Self-gravitating matter in 2D: 6 fermions (4 up, 2 down)

In the 2D continuum, with ħ = G = m = 1, 6 fermions (4 up, 2 down) have H = Σ pᵢ²/2 − Σ 1/rᵢⱼ, with 15 pairs. Bound the lowest energy E at zero total momentum.

Final and intermediate bounds are rounded outwards (lower ones down, upper ones up). Gaps come from the printed bounds.

1. Pairs. Since Σ pᵢ² = Σ (pᵢ − pⱼ)²/6, H is 1/3 of a sum over pairs of −∇² − 3/r, whose lowest even and odd levels are −9 and −1. Ignoring the Pauli principle, E ≥ −5·9 = −45.
The swaps of internal states sum to at least the total content (column − row) of the Young diagram with rows 4, 2, which is 6 − 1 = 5. So on average at least 10 pairs are odd in space, and E ≥ −(1/3)(5·9 + 10) = −55/3 ≥ −18.334.

2. Each particle as a nucleus. Following Lévy-Leblond, H = Σᵢ Σⱼ (pⱼ²/10 − 1/(2rᵢⱼ)) over j ≠ i. For each i the other 5 are independent fermions with levels −5/(8n²), where n = 1/2, 3/2, 5/2, … has 1, 3, 5, … orbitals.
For six choices of i they fill the shells as 2, 3, and Σ 1/n² = 2/(1/4) + 3/(9/4) = 28/3.
So E ≥ −(5/8)·(6·(28/3)) = −35.

3. A determinant. Fill the unit oscillator's orbitals, labelled by right and left circular quanta: (0,0) (1,0) (0,1) (1,1) for spin up; (0,0) (1,0) for spin down. The pair distribution follows from the form factors ⟨a|e^(ik·r)|b⟩, quoted without e^(−x/2), where x = k²/2. Each mode contributes the Laguerre polynomial Lₙ(y) on the diagonal, and the squared modulus (m!/n!)y^(n−m)[Lₘ^(n−m)(y)]² between m < n quanta, with y = x/2. The squared form factors between different orbitals are x/2 for (0,0)(1,0), (0,0)(0,1); x²/4 for (0,0)(1,1), (1,0)(0,1); x/2 − x²/2 + x³/8 for (1,0)(1,1), (0,1)(1,1).
The diagonal form factors sum to 6 − 5x/2 + x²/4, whose square is 36 − 30x + 37x²/4 − 5x³/4 + x⁴/16.
Exchange removes the sum of all squared moduli, 4 + x² + x⁴/16 (spin up) and 2 + x²/4 (spin down).
Halving the rest, Σ⟨e^(ik·rᵢⱼ)⟩ = (15 − 15x + 4x² − 5x³/8)e^(−x). By Fourier transformation, xʲe^(−x) adds to ⟨rˢ⟩ the Gaussian's value times (−s/2)(1 − s/2)…(j − 1 − s/2).
In Σ⟨1/rᵢⱼ⟩ the powers of x count as 1, 1/2, 3/4, 15/8 times √(π/2), which gives (15 − 15/2 + 3 − 75/64)·√(π/2) ≥ 11.691.
No particle can lose a quantum, so the centre of mass is in its ground state, and the relative motion has the oscillator energy 5 + 5 = 10, half of it kinetic.
The best dilation gives E ≤ −11.691²/20 ≤ −6.833. Jensen's inequality with Σ⟨rᵢⱼ²⟩ = 60 would have given only −15³/(60·20) ≤ −2.812.

Result: −18.334 ≤ E ≤ −6.833. Relative to the trial state's total binding, 6.833, the gaps are 559% (pairs), 168% (even and odd pairs) and 412% (Lévy-Leblond). As bosons in one Gaussian, the 6 would reach −(15·√(π/2))²/10 ≤ −35.342, so the Pauli principle costs at least 17.008.

Second case. With ħ = G = m = 1, 6 fermions (3 up, 3 down) have H = Σ pᵢ²/2 − Σ 1/rᵢⱼ, with 15 pairs.

1. Pairs. Since Σ pᵢ² = Σ (pᵢ − pⱼ)²/6, H is 1/3 of a sum over pairs of −∇² − 3/r, whose lowest even and odd levels are −9 and −1. Ignoring the Pauli principle, E ≥ −5·9 = −45.
The swaps of internal states sum to at least the total content (column − row) of the Young diagram with rows 3, 3, which is 3 + 0 = 3. So on average at least 9 pairs are odd in space, and E ≥ −(1/3)(6·9 + 9) = −21.

2. Each particle as a nucleus. As in the last case.

3. A determinant. Fill the unit oscillator's orbitals, labelled by right and left circular quanta: (0,0) (1,0) (0,1) for both spins. The squared form factors between different orbitals are x/2 for (0,0)(1,0), (0,0)(0,1); x²/4 for (1,0)(0,1).
The diagonal form factors sum to 6 − 2x, whose square is 36 − 24x + 4x².
Exchange removes the sum of all squared moduli, 3 + x² (each spin).
Halving the rest, Σ⟨e^(ik·rᵢⱼ)⟩ = (15 − 12x + x²)e^(−x).
In Σ⟨1/rᵢⱼ⟩ the powers of x count as 1, 1/2, 3/4 times √(π/2), which gives (15 − 6 + 3/4)·√(π/2) ≥ 12.219.
No particle can lose a quantum, so the centre of mass is in its ground state, and the relative motion has the oscillator energy 4 + 5 = 9, half of it kinetic.
The best dilation gives E ≤ −12.219²/18 ≤ −8.294. Jensen's inequality with Σ⟨rᵢⱼ²⟩ = 54 would have given only −15³/(54·18) ≤ −3.472.

Result: −21 ≤ E ≤ −8.294. Relative to the trial state's total binding, 8.294, the gaps are 443% (pairs), 153% (even and odd pairs) and 322% (Lévy-Leblond). As bosons in one Gaussian, the 6 would reach −(15·√(π/2))²/10 ≤ −35.342, so the Pauli principle costs at least 14.342.

Third case. With ħ = G = m = 1, 6 fermions with 2, 2 and 2 in three internal states have H = Σ pᵢ²/2 − Σ 1/rᵢⱼ, with 15 pairs.

1. Pairs. Since Σ pᵢ² = Σ (pᵢ − pⱼ)²/6, H is 1/3 of a sum over pairs of −∇² − 3/r, whose lowest even and odd levels are −9 and −1. Ignoring the Pauli principle, E ≥ −5·9 = −45.
The swaps of internal states sum to at least the total content (column − row) of the Young diagram with rows 2, 2, 2, which is 1 − 1 − 3 = −3. So on average at least 6 pairs are odd in space, and E ≥ −(1/3)(9·9 + 6) = −29.

2. Each particle as a nucleus. Following Lévy-Leblond, H = Σᵢ Σⱼ (pⱼ²/10 − 1/(2rᵢⱼ)) over j ≠ i. For each i the other 5 are independent fermions with levels −5/(8n²), where n = 1/2, 3/2, 5/2, … has 1, 3, 5, … orbitals.
For six choices of i they fill the shells as 3, 2, and Σ 1/n² = 3/(1/4) + 2/(9/4) = 116/9.
So E ≥ −(5/8)·(6·(116/9)) = −145/3 ≥ −48.34.

3. A determinant. Fill the unit oscillator's orbitals, labelled by right and left circular quanta: (0,0) (1,0) for three internal states. The squared form factors between different orbitals are x/2 for (0,0)(1,0).
The diagonal form factors sum to 6 − 3x/2, whose square is 36 − 18x + 9x²/4.
Exchange removes the sum of all squared moduli, 2 + x²/4 (each of three internal states).
Halving the rest, Σ⟨e^(ik·rᵢⱼ)⟩ = (15 − 9x + 3x²/4)e^(−x).
In Σ⟨1/rᵢⱼ⟩ the powers of x count as 1, 1/2, 3/4 times √(π/2), which gives (15 − 9/2 + 9/16)·√(π/2) ≥ 13.864.
No particle can lose a quantum, so the centre of mass is in its ground state, and the relative motion has the oscillator energy 3 + 5 = 8, half of it kinetic.
The best dilation gives E ≤ −13.864²/16 ≤ −12.01. Jensen's inequality with Σ⟨rᵢⱼ²⟩ = 48 would have given only −15³/(48·16) ≤ −4.39.

Result: −29 ≤ E ≤ −12.01. Relative to the trial state's total binding, 12.01, the gaps are 275% (pairs), 141% (even and odd pairs) and 302% (Lévy-Leblond). As bosons in one Gaussian, the 6 would reach −(15·√(π/2))²/10 ≤ −35.34, so the Pauli principle costs at least 6.34.